Ground state of 3 logarithmic charges on the half-line x > −2 beside 2 fixed charges

3 classical unit charges move on the half-line x > −2, with the pair energy −ln|x − x′|. Each also has the energy U(x) = (1/2)x − 5 ln|x + 2| − 3 ln|x|, from a uniform field, a charge 5 fixed at −2 and a charge 3 fixed at 0. Find the lowest energy E₀, and how many charges lie on each side of 0.

Bounds, including the cost of any other n, are rounded outwards (lower ones down, upper ones up). Gaps come from the printed bounds.

With the order fixed, and the number n of charges left of 0, every term is convex, so the energy lies above its tangent plane and a stationary point is that sector's minimum. Following Stieltjes, let y = Π(x − x_i). The force on x_i from the other mobile charges is y″/(2y′), and must equal U′ = 1/2 − 5/(x + 2) − 3/x. So (x² + 2x)y″ + (−x² + 14x + 12)y′ vanishes at all 3 zeros of y, and is a multiple of y. The leading power fixes the factor as −3x + λ, with λ still free.

Moving −3xy to the left leaves a tridiagonal eigenvalue problem for λ:
1 ↦ 3x
x ↦ 2x² + 14x + 12
x² ↦ x³ + 30x² + 28x
x³ ↦ 48x³ + 48x²
The leading minors of λ minus this matrix, by the three-term recursion, are
λ
λ² − 14λ − 36
λ³ − 44λ² + 328λ + 1080
λ⁴ − 92λ³ + 2392λ² − 13992λ − 50112

The last has 4 real roots. Each gives a y with a different n, as isolating its zeros in interval arithmetic shows, so every sector is covered. Σx and E use the unrounded zeros.
λ | Σx | zeros | n | E, at least
−2.453 | 50.453 | 9.842, 16.143, 24.468 | 0 | −49.442176
13.128 | 34.872 | −0.824, 13.494, 22.202 | 1 | −37.4980
30.794 | 17.206 | −1.075, −0.592, 18.873 | 2 | −20.6018
50.531 | −2.531 | −1.244, −0.834, −0.453 | 3 | 1.5397
Each sector attains its E, so −49.442176 ≤ E₀ ≤ −49.442175, with n = 0. Any other n costs at least 11 more. For n = 0, y ≈ x³ − 50.45x² + 794.7x − 3887.

Cluster bounds, for comparison. Averaging over all subsets of m charges, E is 6/(m(m − 1)) times the mean energy of a subset in the weaker field tU, with t = (m − 1)/2. The same equation gives a subset's minimum. The last column is the gap per pair, relative to the unit coupling.
m | t | best positions | minimum | factor | lower bound | gap
2 | 1/2 | 10.826, 22.808 | −16.74510 | 3 | −50.236 | 26%